Gap of an Ising-like XXZ ferromagnet on the martini lattice

Spins ½ sit on the martini lattice, a honeycomb with every second site replaced by a triangle (each triangle site has 2 triangle bonds and 1 linking bond; each lone site has 3 linking bonds). H sums a term h over the bonds: P + (3/2)Q on triangle bonds and (1/2)P + (1/2)Q on linking bonds, where P projects on |↑↑⟩ − |↓↓⟩ and Q on the singlet. Bound the least nonzero level Δ in the limit of large tori.

All bounds are rounded outwards (lower ones down, upper ones up). The percentage width comes from the printed bounds.

In Pauli matrices, h = 5/8 − (5/8)XX′ − (1/8)YY′ − (1/8)ZZ′ on triangle bonds and h = 1/4 − (1/4)XX′ on linking bonds. The two uniform products of |↑⟩ ± |↓⟩ have zero energy, and overlap by 0 per site.

Upper bounds. Call one ground state's spin 0 and the orthogonal spin 1. Then h on triangle bonds gives 01 the energy 5/4, with amplitude −1/4 for 01 ↔ 10; h on linking bonds gives 01 the energy 1/2, with amplitude 0 for 01 ↔ 10. Waves of a few flips become orthogonal to both ground states on large tori. One flip spread evenly over all sites costs 3/2 × 1 + 3/2 × 1/2 = 9/4. The normalized uniform waves of one flip on triangle sites and one flip on lone sites have the matrix [[5/2,0], [0,3/2]], whose lowest level gives Δ ≤ 1.51. The best one-flip Bloch wave found gives Δ ≤ 1.51.

Lower bounds come from H² ≥ γH. In H², products of disjoint bonds are ≥ 0, and adjacent ones obey {h,h′} ≥ −c(h + h′), with c set by the worse parity sector of three spins:
linking then linking, on ↑↑↑, ↓↓↑, ↓↑↓, ↑↓↓: h + h′ = [[2,−1,0,−1], [−1,2,−1,0], [0,−1,2,−1], [−1,0,−1,2]]/4, {h,h′} = [[1,−1,1,−1], [−1,1,−1,1], [1,−1,1,−1], [−1,1,−1,1]]/8, c = 0
linking then triangle, on ↑↑↑, ↓↓↑, ↓↑↓, ↑↓↓: h + h′ = [[3,−1,0,−2], [−1,4,−3,0], [0,−3,4,−1], [−2,0,−1,3]]/4, {h,h′} = [[4,−5,5,−4], [−5,6,−6,5], [5,−6,6,−5], [−4,5,−5,4]]/16, c = (−24 + √610)/68 ≤ 0.011
triangle then triangle, on ↑↑↑, ↓↓↑, ↓↑↓, ↑↓↓: h + h′ = [[4,−2,0,−2], [−2,5,−3,0], [0,−3,6,−3], [−2,0,−3,5]]/4, {h,h′} = [[8,−10,12,−10], [−10,12,−15,13], [12,−15,18,−15], [−10,13,−15,12]]/16, c = 1/20
Also h ≤ h² ≤ (3/2)h on triangle bonds and h² = (1/2)h on linking bonds. So the weakest bonds, the linking ones, are left with γ = 1/2 − 2 × 0.011 − 2 × 0, and Δ ≥ 0.478.

Knabe's argument squares the star of bonds at each site, which counts each adjacent pair once and each h² twice. The star of 3 at triangle sites has gap 1/2 and the star of 3 at lone sites has gap 1/2. Then the weakest bonds, the triangle ones, are left with γ = 1/2 + 1/2 − 3/2 ≈ −0.50, which proves nothing.
The triangles of bonds have gap 2. Square each instead, correct the count of h², and pay c for the adjacent pairs left over. Then the weakest bonds, the linking ones, are left with γ = 1/2 − 2 × 0.011 − 2 × 0, and Δ ≥ 0.478.

A semidefinite program instead splits H² − γH, sharing out its nearby products and each P and Q among clusters so that every cluster's operator is ≥ 0:
clusters added | shapes so far | unknown weights | Δ ≥ | seconds
three connected sites | 3 | 8 | 0.499 | 0.03
a site with its neighbours and all their mutual bonds | 5 | 21 | 0.499 | 0.06
all connected sets of 4 | 7 | 36 | 0.499 | 0.08
all connected sets of 5 | 12 | 95 | 0.499 | 0.2
Without the products of disjoint bonds, the last row would give 0.499.

So 0.499 ≤ Δ ≤ 1.51, a width of 67% of the upper bound.